Temple's bound for an excited level of an electron and 7 charges in a centred stretched octahedron

Centre 1 (charge 2) is at (0,0,0); centres 2–5 (charge −0.25) are at height z = 0, 2 from the z axis, at azimuths 0°, 90°, 180° and 270°; centre 6 (charge −0.25) is at (0,0,2.5); centre 7 (charge −0.25) is at (0,0,−2.5). They are held fixed. An electron in ℝ³, at distances r₁, …, r₇ from them, has H = −½Δ − 2/r₁ + 0.25/r₂ + … + 0.25/r₇ in atomic units. We enclose the lowest level E that transforms like z under D₄h, about the centroid, from a trial function's mean ⟨H⟩ and variance σ².

Bounds are rounded outwards (lower ones down, upper ones up), and gaps come from the printed numbers. Each basis's ⟨H⟩ and Eckart's numerator are rounded up, and ρ and Eckart's denominator down.

The point group D₄h makes the sites within {2–5} and {6,7} equivalent. The distances, which the sums use unrounded, are
site | to 1 | to 2 | to 3 | to 4 | to 5 | to 6 | to 7 | others' charge/distance, summed
1 | 0 | 2 | 2 | 2 | 2 | 2.5 | 2.5 | −0.700
2 | 2 | 0 | 2.83 | 4 | 2.83 | 3.20 | 3.20 | 0.605
6 | 2.5 | 3.20 | 3.20 | 3.20 | 3.20 | 0 | 5 | 0.438

All trial functions below have E's symmetry. If ρ is at most the next level of that symmetry, then ⟨(H−E)(H−ρ)⟩ ≥ 0, so E ≥ ⟨H⟩ − σ²/(ρ − ⟨H⟩) once ⟨H⟩ < ρ. Birman–Schwinger with N Sturmian shells on each of the 7 sites and a bounded tail certifies these floors under the first three such levels:
N | lowest | second | third | time
2 | −0.270 | −0.223 | −0.223 | 20 ms
4 | −0.110 | −0.0801 | −0.0801 | 0.1 s
6 | −0.0623 | −0.0409 | −0.0409 | 0.1 s
8 | −0.0441 | −0.0272 | −0.0247 | 0.2 s
12 | −0.0354 | −0.0193 | −0.0127 | 0.8 s
15 | −0.03408 | −0.01649 | −0.01096 | 3.4 s
So take ρ = −0.0165.

As a first trial function u, add up
10e^(−0.01rᵢ²) + 5e^(−0.05rᵢ²) + e^(−0.3rᵢ²) for i = 6, and its negative for i = 7.
With T = −½Δ and V = T − H, normalized u has ⟨T⟩ = 0.0343, ⟨V⟩ = 0.0641, ‖Tu‖² = 0.00253, 2⟨Tu,Vu⟩ = 0.00678 and ⟨V²⟩ = 0.00685. So ⟨H⟩ is in [−0.0298, −0.0297] and σ² = ‖Hu‖² − ⟨H⟩² ≈ 0.00253 − 0.00678 + 0.00685 − 0.00089, from unrounded integrals, is at most 0.00172, which gives E ≥ −0.0298 − 0.00172/0.0132 ≥ −0.161.

Now give each site Gaussians with exponents 0.001×2.5ʲ, j = 0–32 for s, 0–16 for p, 0–7 for d and 2–5 for f, and keep their combinations of that symmetry; the interval integrals take 30 s. Temple uses the Ritz vector, and Lehmann's bound is Temple's maximized over the basis, which grows in j or in angular momentum, whichever gives the smaller σ². The split is the percentage of σ² within 0.4 of a site, from 0.4 to 4, and beyond 4 (uncertified).
basis | size | ⟨H⟩ | σ² ≤ | split | Temple | Lehmann | its gap/(−E)
s, j≤4 | 5 | −0.03004 | 0.000885 | 18/80/2 | −0.0955 | −0.0386 | 26%
s, j≤7 | 8 | −0.03045 | 0.00112 | 12/87/1 | −0.1108 | −0.0382 | 24%
s, j≤11 | 12 | −0.03045 | 0.00103 | 6/93/1 | −0.1043 | −0.0381 | 23%
sp, j≤11 | 48 | −0.03283 | 5.01×10⁻⁵ | 97/3/<1 | −0.0359 | −0.0348 | 6.0%
sp, j≤16 | 68 | −0.032830 | 5.45×10⁻⁶ | 72/27/1 | −0.03317 | −0.03313 | 0.91%
sp, j≤21 | 73 | −0.032830 | 2.31×10⁻⁶ | 31/66/3 | −0.03298 | −0.03295 | 0.37%
spd, j≤21 | 89 | −0.0328304 | 1.59×10⁻⁶ | 31/65/4 | −0.032928 | −0.032918 | 0.27%
spd, j≤26 | 94 | −0.0328304 | 1.25×10⁻⁶ | 10/85/5 | −0.032907 | −0.032898 | 0.21%
spdf, j≤26 | 110 | −0.0328305 | 1.16×10⁻⁶ | 13/85/2 | −0.032902 | −0.032895 | 0.20%
spdf, j≤32 | 116 | −0.0328305 | 1.13×10⁻⁶ | 9/89/2 | −0.032900 | −0.032893 | 0.19%
In the last row Temple's bound is 1.13×10⁻⁶/0.0163 ≈ 6.9×10⁻⁵ under ⟨H⟩, and beats the Sturmian floor −0.03408.

Raising the top exponent from 24 to 2328 divides σ² by 9.2 and lifts Temple's bound by 0.0027, while the unrounded ⟨H⟩ moves by 9×10⁻⁸. In the row s, j≤7, Lehmann's vector cuts Temple's error, measured from −0.0328305, 15-fold although only 42% of it is the wanted state; 56% is the last row's second Ritz state, at −0.0146.

Leaving out some of the 116 functions moves the two unrounded bounds as follows:
left out | ⟨H⟩ rises by | Lehmann falls by
j>11 | 8.7×10⁻⁸ | 0.0018
exponents up to 0.0025 | 3.2×10⁻⁷ | 7.5×10⁻⁷
p | 0.00074 | 0.0050
d | 1.1×10⁻⁷ | 3.1×10⁻⁵
f | 6.7×10⁻⁸ | 3.5×10⁻⁶
those on {1} | 0.00052 | 0.0049
those on {2–5} | 5.0×10⁻⁶ | 0.0010
those on {6,7} | 6.8×10⁻⁵ | 0.0049

The second level's floor from N = 6, −0.0409, is under E itself and can't serve as ρ. With ρ = −0.0272 from N = 8, Temple's last gap would be 0.00020 in place of 6.9×10⁻⁵. Lehmann's method with two levels under ρ = −0.011 gives E ≥ −0.032878. Its floor for the second level of this symmetry, with the second Ritz value, puts that level in [−0.01479, −0.01459], which is [0.01804, 0.01829] above E. By Eckart's inequality, at most (⟨H⟩ − E)/(ρ − E) ≤ 4.8×10⁻⁵/0.0163 ≤ 0.0030 of the last Ritz vector's squared norm lies outside the true state. Altogether −0.032878 ≤ E ≤ −0.0328305.